A trapped particle with a non-parabolic dispersion

(a) A particle on the line has the energy K + 9x², with ħ = 1 and K = 9p² − 9/(1 + p²), where p is its momentum. Enclose its lowest level among odd states, written 9E₀.
(b) As in (a), with K = 36p² − 9/(1 + p²).

Bounds are rounded outwards (lower ones down, upper ones up). Gaps and percentages come from the rounded numbers as printed.

(a) In momentum space the trap acts as the kinetic energy and K as the potential. Renaming p as x and dividing by 9 gives H = −d²/dx² + V. Here V = x² − 1/(1 + x²). Writing ψ = xf(|x|) makes f a radial function in 3 dimensions, with ∇²f = f″ + 2f′/x and weight x². Below, x stands for |x|. Put y = 1/(1 + x²) ∈ (0, 1], so that y′ = −2xy², x² = 1/y − 1 and V = 1/y − 1 − y.

For real W(x), integrating ‖f′ + Wf‖² by parts gives H = A†A + U, with A = d/dx + W and U = V + div W − W², where div W = W′ + 2W/x. As A†A ≥ 0, E₀ ≥ inf U, and a number lies under U if the difference can be written with no negative term.

With W = ax, U = (1 − a²)/y + a² + 3a − 1 − y, and inf U is largest near a = 1.00. For W = x,
  div W = 3 and W² = 1/y − 1
  U = 3 − y
  U − 2 = 1 − y ≥ 0
so E₀ ≥ 2.

With W = x(a + by), U = (1 − a²)/y + a² − 2ab + 3a − 1 + (2ab − b² + b − 1)y + (b² + 2b)y², and inf U is largest near a = 1.00 and b = 0.197. For W = x(1 + y/5),
  div W = 3 + y/5 + 2y²/5 and W² = 1/y − 3/5 − 9y/25 − y²/25
  U = 13/5 − 11y/25 + 11y²/25
  U − 249/100 = 11/100 − 11y/25 + 11y²/25 = (11/25)(y − 1/2)² ≥ 0
so E₀ ≥ 249/100 = 2.49.

Upper bound. The mean energy of any trial state is at least E₀. The state f = y^a has ⟨yⁿ⁺¹⟩/⟨yⁿ⟩ = (4a + 2n − 3)/(2(2a + n)), and kinetic energy 3a(4a − 3)/(2(2a + 1)). So ⟨H⟩ = 3a(4a − 3)/(2(2a + 1)) + 2(2a − 1)/(4a − 5) − 1 − (4a − 3)/(4a), which has a minimum near a = 1.81, and a = 2 gives E₀ ≤ 3 + 2 − 1 − 5/8 = 27/8 < 3.38.

A more flexible state does better. Take f = (1 − 2y/3)φ with φ = y², so that f′/φ = x(4y² − 4y). Averaging over the normalized φ², ⟨yⁿ⁺¹⟩/⟨yⁿ⟩ = (2n + 5)/(2(n + 4)), so ⟨1/y⟩ = 2, ⟨y⟩ = 5/8, ⟨y²⟩ = 7/16, ⟨y³⟩ = 21/64 and ⟨y⁴⟩ = 33/128. Then
  norm = ⟨1 − 4y/3 + 4y²/9⟩ = 1 − 5/6 + 7/36 = 13/36
  kinetic = ⟨16y − 48y² + 48y³ − 16y⁴⟩ = 10 − 21 + 63/4 − 33/8 = 5/8
  potential = ⟨1/y − 7/3 + 7y/9 + 8y²/9 − 4y³/9⟩ = 2 − 7/3 + 35/72 + 7/18 − 7/48 = 19/48
and E₀ ≤ (5/8 + 19/48)/(13/36) = 147/52 < 2.83.

So 2.49 ≤ E₀ ≤ 2.83, a gap of 9.7% of the height above the bottom of the well (3.51). Numerically (uncertified) E₀ ≈ 2.507. On the same scale the lower bounds 2.00 and 2.49 miss it by 14% and 0.48%, and the upper bounds 3.38 and 2.83 by 25% and 9.2%.

(b) Here V = 4x² − 1/(1 + x²). Put y = 1/(1 + x²) ∈ (0, 1], so that y′ = −2xy², x² = 1/y − 1 and V = 4/y − 4 − y.

With W = ax, U = (4 − a²)/y + a² + 3a − 4 − y, and inf U is largest near a = 2.00. For W = 2x,
  div W = 6 and W² = 4/y − 4
  U = 6 − y
  U − 5 = 1 − y ≥ 0
so E₀ ≥ 5.

With W = x(a + by), U = (4 − a²)/y + a² − 2ab + 3a − 4 + (2ab − b² + b − 1)y + (b² + 2b)y², and inf U is largest near a = 2.00 and b = 0.131. For W = x(2 + 2y/15),
  div W = 6 + 2y/15 + 4y²/15 and W² = 4/y − 52/15 − 116y/225 − 4y²/225
  U = 82/15 − 79y/225 + 64y²/225
  U − 2679/500 = 163/1500 − 79y/225 + 64y²/225 = (64/225)(y − 79/128)² + 91/288000 ≥ 0
so E₀ ≥ 2679/500 = 5.358.

With W = x(a + by + ky²), U = (4 − a²)/y + a² − 2ab + 3a − 4 + (2ab − 2ak − b² + b − 1)y + (2ak + b² − 2bk + 2b − k)y² + (2bk − k² + 4k)y³ + k²y⁴, and inf U is largest near a = 2.00, b = 0.149 and k = −0.0272. For W = x(2 + 3y/20 − 2y²/75),
  div W = 6 + 3y/20 + 49y²/150 − 8y³/75 and W² = 4/y − 17/5 − 821y/1200 + 457y²/6000 + 49y³/5625 − 4y⁴/5625
  U = 27/5 − 199y/1200 + 501y²/2000 − 649y³/5625 + 4y⁴/5625
  U − 1073/200 = (y − 1/2)²[(1 − y)(641/5625 − 4y/5625) + 12583/630000] + (68/39375)(y − 15/16)² ≥ 0
so E₀ ≥ 1073/200 = 5.365.

Upper bound. The state f = y^a has ⟨yⁿ⁺¹⟩/⟨yⁿ⟩ = (4a + 2n − 3)/(2(2a + n)), and kinetic energy 3a(4a − 3)/(2(2a + 1)). So ⟨H⟩ = 3a(4a − 3)/(2(2a + 1)) + 8(2a − 1)/(4a − 5) − 4 − (4a − 3)/(4a), which has a minimum near a = 2.32, and a = 5/2 gives E₀ ≤ 35/8 + 32/5 − 4 − 7/10 = 243/40 = 6.075.

A more flexible state does better. Take f = (1 − 4y/5)φ with φ = y³, so that f′/φ = x(32y²/5 − 6y). Averaging over the normalized φ², ⟨yⁿ⁺¹⟩/⟨yⁿ⟩ = (2n + 9)/(2(n + 6)), so ⟨1/y⟩ = 10/7, ⟨y⟩ = 3/4, ⟨y²⟩ = 33/56, ⟨y³⟩ = 429/896 and ⟨y⁴⟩ = 715/1792. Then
  norm = ⟨1 − 8y/5 + 16y²/25⟩ = 1 − 6/5 + 66/175 = 31/175
  kinetic = ⟨36y − 564y²/5 + 2944y³/25 − 1024y⁴/25⟩ = 27 − 4653/70 + 9867/175 − 572/35 = 199/350
  potential = ⟨4/y − 52/5 + 199y/25 − 24y²/25 − 16y³/25⟩ = 40/7 − 52/5 + 597/100 − 99/175 − 429/1400 = 577/1400
and E₀ ≤ (199/350 + 577/1400)/(31/175) = 1373/248 < 5.537.

So 5.365 ≤ E₀ ≤ 5.537, a gap of 2.7% of the height above the bottom of the well (6.37). Numerically (uncertified) E₀ ≈ 5.3673. On the same scale the lower bounds 5.000, 5.358 and 5.365 miss it by 5.8%, 0.15% and 0.036%, and the upper bounds 6.075 and 5.537 by 11% and 2.7%.